A ladder of bounds on the lowest ¹A₁′, ³A₂″ and ³E′ levels of two electrons on six charges 1/2 (centred trigonal bipyramid, R = 3 bohr)

Two electrons move in the continuum around fixed point charges: X(2) and X(3) are the poles of a trigonal bipyramid and X(4), X(5) and X(6) its equator, all at a distance R from X(1) at its centre, where R = 3. In atomic units Ĥ = h₁ + h₂ + 1/r₁₂, with h = −∇²/2 − (1/2)/r_X(1) − (1/2)/r_X(2) − (1/2)/r_X(3) − (1/2)/r_X(4) − (1/2)/r_X(5) − (1/2)/r_X(6). Energies omit the Coulomb energy among the centres, 5·(1/4)/3 + 6·(1/4)/4.243 + 3·(1/4)/5.196 + (1/4)/6 ≈ 0.956. The point group is D3h, with X(1) at (0, 0, 0), X(2) at (0, 0, 3.00) and X(4) at (3.00, 0, 0) and the others placed by symmetry. In each of the sectors ¹A₁′ (totally symmetric), ³A₂″ (transforming like z) and ³E′ (transforming like x), the levels are E₀ ≤ E₁ ≤ …, with each multiplet counted once. Enclose E₀.

Bounds are rounded outwards (lower ones and ρ down, upper ones up). Percentage gaps come from the printed numbers.

The simplest bound unites the centres. With the hydrogen-like g_A = −∇²/2 − 3/r_A, h = (1/6)g_X(1) + (1/6)g_X(2) + (1/6)g_X(3) + (1/6)g_X(4) + (1/6)g_X(5) + (1/6)g_X(6), so dropping the repulsion and filling each g's shells gives at least −9 for singlets (1s²) and −5.625 for triplets (1s 2s). The states of h below −0.232 are counted by the eigenvalues above 1 of its Birman–Schwinger kernel. Expanding that in 1224 Sturmians, with a bound on the rest, shows that eigenvalue number 27 is at most 0.956, so there are only 26: 6×a₁′ + 3×a₂″ + 5×e′ + 3×e″ + a₂′. Gaussian orbitals |i⟩ approximate those, and a₁′ + e′ + e″ more allow for correlation. Bounds on their residuals prove h ≥ Σ eᵢ|i⟩⟨i| − 0.232(1 − P), where P projects on all 31. These are the main ones used below, with their radius about the centre of charge, their mean inverse distance from each kind of centre (which shows where they sit) and their e:

orbital | √⟨r²⟩ | ⟨1/r_X(1)⟩ | ⟨1/r_X(2)⟩ | ⟨1/r_X(4)⟩ | e
1a₁′ | 2.35 | 0.64 | 0.33 | 0.33 | −0.9228
1a₂″ | 3.40 | 0.35 | 0.43 | 0.25 | −0.6795
1e′ | 3.44 | 0.35 | 0.25 | 0.36 | −0.6578
2a₁′ | 4.11 | 0.33 | 0.40 | 0.24 | −0.5205
3a₁′ | 4.4 | 0.39 | 0.23 | 0.29 | −0.5049
2e′ | 4.6 | 0.26 | 0.21 | 0.26 | −0.4291
2a₂″ | 6.6 | 0.21 | 0.21 | 0.17 | −0.3485
3e′ | 6.7 | 0.21 | 0.17 | 0.19 | −0.3406
3a₂″ | 5.9 | 0.20 | 0.23 | 0.19 | −0.2968
4e′ | 6.5 | 0.18 | 0.19 | 0.18 | −0.2815

¹A₁′ has 7·8/2 (a₁′⊗a₁′) + 3·4/2 (a₂″⊗a₂″) + 6·7/2 (e′⊗e′) + 4·5/2 (e″⊗e″) + 1·2/2 (a₂′⊗a₂′) = 66 configurations. ³A₂″ has 7·3 (a₁′⊗a₂″) + 6·4 (e′⊗e″) = 45 configurations. ³E′ has 7·6 (a₁′⊗e′) + 3·4 (a₂″⊗e″) + 6·5/2 (e′⊗e′) + 6·1 (e′⊗a₂′) + 4·3/2 (e″⊗e″) = 81 configurations. Without repulsion a configuration has its bare energy, the sum of its e. A state with an electron outside P is only known to lie above −0.9228 − 0.232 = −1.1548, a ceiling on every bound from these orbitals. Bazley's projection restores part of the repulsion: by Cauchy–Schwarz, 1/r₁₂ is at least the operator that is (Q r₁₂ Q)⁻¹ on a set Q of configurations and 0 elsewhere, so that replacement lowers every level.

Alone in Q, a configuration is lifted by 1/⟨r₁₂⟩, which is less than its true ⟨1/r₁₂⟩, while the others stay at their bare energies. The lowest few are:

sector | configuration | bare | ⟨r₁₂⟩ | bare + 1/⟨r₁₂⟩ | ⟨1/r₁₂⟩
¹A₁′ | (1a₁′)² | −0.9228 − 0.9228 = −1.8456 | 3.043 | −1.52 | 0.427
¹A₁′ | 1a₁′ 2a₁′ | −0.9228 − 0.5205 = −1.4433 | 4.318 | −1.21 | 0.314
¹A₁′ | 1a₁′ 3a₁′ | −0.9228 − 0.5049 = −1.4277 | 4.459 | −1.20 | 0.328
¹A₁′ | (1a₂″)² | −0.6795 − 0.6795 = −1.3590 | 4.328 | −1.13 | 0.327
³A₂″ | 1a₁′ 1a₂″ | −0.9228 − 0.6795 = −1.6023 | 4.344 | −1.37 | 0.263
³A₂″ | 1a₁′ 2a₂″ | −0.9228 − 0.3485 = −1.2713 | 6.559 | −1.12 | 0.182
³A₂″ | 1a₁′ 3a₂″ | −0.9228 − 0.2968 = −1.2196 | 5.989 | −1.05 | 0.195
³A₂″ | 1a₂″ 2a₁′ | −0.6795 − 0.5205 = −1.2000 | 5.972 | −1.03 | 0.202
³E′ | 1a₁′ 1e′ | −0.9228 − 0.6578 = −1.5806 | 4.316 | −1.35 | 0.265
³E′ | 1a₁′ 2e′ | −0.9228 − 0.4291 = −1.3519 | 4.884 | −1.15 | 0.236
³E′ | 1a₁′ 3e′ | −0.9228 − 0.3406 = −1.2634 | 6.635 | −1.11 | 0.180
³E′ | 1a₁′ 4e′ | −0.9228 − 0.2815 = −1.2043 | 6.484 | −1.05 | 0.179

With Q made of all configurations of the lowest orbitals (49 s in all), each sector's first two levels are bounded as follows:

orbitals | size of Q in ¹A₁′ | E₀ ≥ | E₁ ≥ | size of Q in ³A₂″ | E₀ ≥ | E₁ ≥ | size of Q in ³E′ | E₀ ≥ | E₁ ≥
1 | 1 | −1.5170 | −1.4433 | 0 | −1.6023 | −1.2713 | 0 | −1.5806 | −1.3519
2 | 2 | −1.5144 | −1.4433 | 1 | −1.3721 | −1.2713 | 0 | −1.5806 | −1.3519
4 | 3 | −1.5098 | −1.4433 | 1 | −1.3721 | −1.2713 | 1 | −1.3519 | −1.3490
5 | 5 | −1.5082 | −1.4277 | 2 | −1.3681 | −1.2713 | 2 | −1.3519 | −1.3487
8 | 10 | −1.5039 | −1.2252 | 3 | −1.3668 | −1.2713 | 7 | −1.3434 | −1.2634
13 | 16 | −1.5025 | −1.2252 | 9 | −1.3636 | −1.2196 | 14 | −1.3406 | −1.2043
18 | 32 | −1.5017 | −1.2208 | 19 | −1.3631 | ceiling | 29 | −1.3402 | −1.1704
26 | 49 | −1.5014 | −1.2203 | 33 | −1.3628 | ceiling | 57 | −1.3398 | ceiling
27 | 56 | −1.5005 | −1.2203 | 36 | −1.3626 | ceiling | 62 | −1.3396 | ceiling
31 | 66 | −1.4996 | −1.2202 | 45 | −1.3623 | ceiling | 81 | −1.3389 | ceiling

For a normalized ψ of K symmetrized correlated Gaussians, λ = ⟨Ĥ⟩ is an upper bound and r = (Ĥ − λ)ψ is the residual. If λ < ρ ≤ E₁, then (Ĥ − E₀)(Ĥ − ρ) ≥ 0, which gives Temple's E₀ ≥ λ − ‖r‖²/(ρ − λ). Even with half its kinetic energy, h is certified to stay above −1.11. So with T the electrons' kinetic energy and any s > 0, Ĥ + c ≥ (T + s)/2 for c = 2.22 + s/2. Dividing the product by Ĥ + c discounts the residual's short wavelengths, and gives the weighted bound E₀ ≥ λ − μ(ρ + c)/(ρ − λ) for a certified μ ≥ 2⟨r|(T + s)⁻¹|r⟩. Both norms are rounded up far enough to cover the rounding of λ.

¹A₁′ has ρ = −1.221, s = 0.5 and c = 2.47:

K | λ | ‖r‖² | μ | Temple's bound | weighted bound | seconds
1 | −1.449 | 0.108 | 0.0755 | −1.923 | −1.863 | 0.1
2 | −1.464 | 0.0997 | 0.0567 | −1.875 | −1.756 | 0.3
4 | −1.482 | 0.0813 | 0.0241 | −1.794 | −1.598 | 0.6
8 | −1.4902 | 0.0452 | 0.00516 | −1.659 | −1.5142 | 1.6
16 | −1.49182 | 0.0260 | 0.00149 | −1.5879 | −1.49870 | 4.4
32 | −1.49236 | 0.0121 | 0.000259 | −1.5370 | −1.49356 | 12
64 | −1.492447 | 0.00572 | 3.70×10⁻⁵ | −1.5136 | −1.492618 | 42

In the last row ρ − λ = 0.271447, so the weighted bound subtracts 3.70×10⁻⁵·1.249/0.271447 ≤ 0.000171.

³A₂″ has ρ = −1.155, s = 0.5 and c = 2.47:

K | λ | ‖r‖² | μ | Temple's bound | weighted bound | seconds
1 | −1.321 | 0.0824 | 0.0579 | −1.818 | −1.780 | 0.2
2 | −1.340 | 0.0713 | 0.0321 | −1.726 | −1.569 | 0.3
4 | −1.3510 | 0.0546 | 0.0145 | −1.630 | −1.4483 | 0.7
8 | −1.3564 | 0.0388 | 0.00411 | −1.550 | −1.3833 | 1.7
16 | −1.35788 | 0.0218 | 0.00108 | −1.466 | −1.36489 | 4.3
32 | −1.35827 | 0.0103 | 0.000182 | −1.4090 | −1.35945 | 14
64 | −1.358340 | 0.00418 | 2.37×10⁻⁵ | −1.3789 | −1.358494 | 46

In the last row ρ − λ = 0.203340, so the weighted bound subtracts 2.37×10⁻⁵·1.315/0.203340 ≤ 0.000154.

³E′ has ρ = −1.155, s = 0.5 and c = 2.47:

K | λ | ‖r‖² | μ | Temple's bound | weighted bound | seconds
1 | −1.298 | 0.0790 | 0.0565 | −1.851 | −1.818 | 0.1
2 | −1.317 | 0.0692 | 0.0315 | −1.745 | −1.573 | 0.2
4 | −1.327 | 0.0495 | 0.0148 | −1.615 | −1.441 | 0.5
8 | −1.3324 | 0.0394 | 0.00537 | −1.555 | −1.3723 | 1.4
16 | −1.3344 | 0.0229 | 0.00157 | −1.463 | −1.3460 | 3.6
32 | −1.33496 | 0.0117 | 0.000290 | −1.4000 | −1.33708 | 12
64 | −1.335067 | 0.00507 | 4.22×10⁻⁵ | −1.3633 | −1.335376 | 41

In the last row ρ − λ = 0.180067, so the weighted bound subtracts 4.22×10⁻⁵·1.315/0.180067 ≤ 0.000309.

Here are the lower bounds together. In brackets is each one's gap to the best upper bound, relative to the ionization energy (the ion's ground energy, from a separate trial function, less this level's upper bound: −0.923 + 1.492 = 0.569 for ¹A₁′, −0.923 + 1.358 = 0.435 for ³A₂″, −0.923 + 1.335 = 0.412 for ³E′).

method | ¹A₁′ | ³A₂″ | ³E′
united centres | −9 (1319%) | −5.625 (981%) | −5.625 (1041%)
bare | −1.8456 (62%) | −1.6023 (56%) | −1.5806 (60%)
Bazley, one configuration | −1.5170 (4.3%) | −1.3721 (3.2%) | −1.3519 (4.1%)
Bazley, 31 orbitals | −1.4996 (1.3%) | −1.3623 (0.91%) | −1.3389 (0.93%)
Temple | −1.5136 (3.7%) | −1.3789 (4.7%) | −1.3633 (6.9%)
weighted | −1.492618 (0.030%) | −1.358494 (0.035%) | −1.335376 (0.075%)
E₀ ∈ | [−1.492618, −1.492447] | [−1.358494, −1.358340] | [−1.335376, −1.335067]

³A₂″ − ¹A₁′ is in [0.133953, 0.134278], and the first row whose bound on ³A₂″ proves that order is "Bazley, one configuration". ³E′ − ¹A₁′ is in [0.157071, 0.157551], and the first row whose bound on ³E′ proves that order is "Bazley, one configuration". Adding at most 0.957 for the centres puts ¹A₁′ below −0.535, at least 0.285 below separated centres with one 1s electron on a charge 1/2 and one 1s electron on another charge 1/2 (−1/8 − 1/8 = −0.25), which is not the only way to break up. Adding at most 0.957 for the centres puts ³A₂″ below −0.401, at least 0.151 below separated centres with one 1s electron on a charge 1/2 and one 1s electron on another charge 1/2. The lowest triplet is ³A₂″, as the same methods give ³E′ ≥ −1.335376, ³A₁′ ≥ −1.2182 and at least −1.1548 in every other sector. The last trial functions have these means, which are not bounds (Σ runs over the electrons, and equivalent centres are averaged):

state | kinetic energy | r₁₂ | 1/r₁₂ | Σ1/r_X(1) | Σ1/r_X(2) | Σ1/r_X(4)
¹A₁′ | 0.356 | 4.05 | 0.296 | 1.047 | 0.657 | 0.643
³A₂″ | 0.453 | 4.98 | 0.226 | 0.893 | 0.754 | 0.557
³E′ | 0.449 | 4.94 | 0.227 | 0.892 | 0.563 | 0.668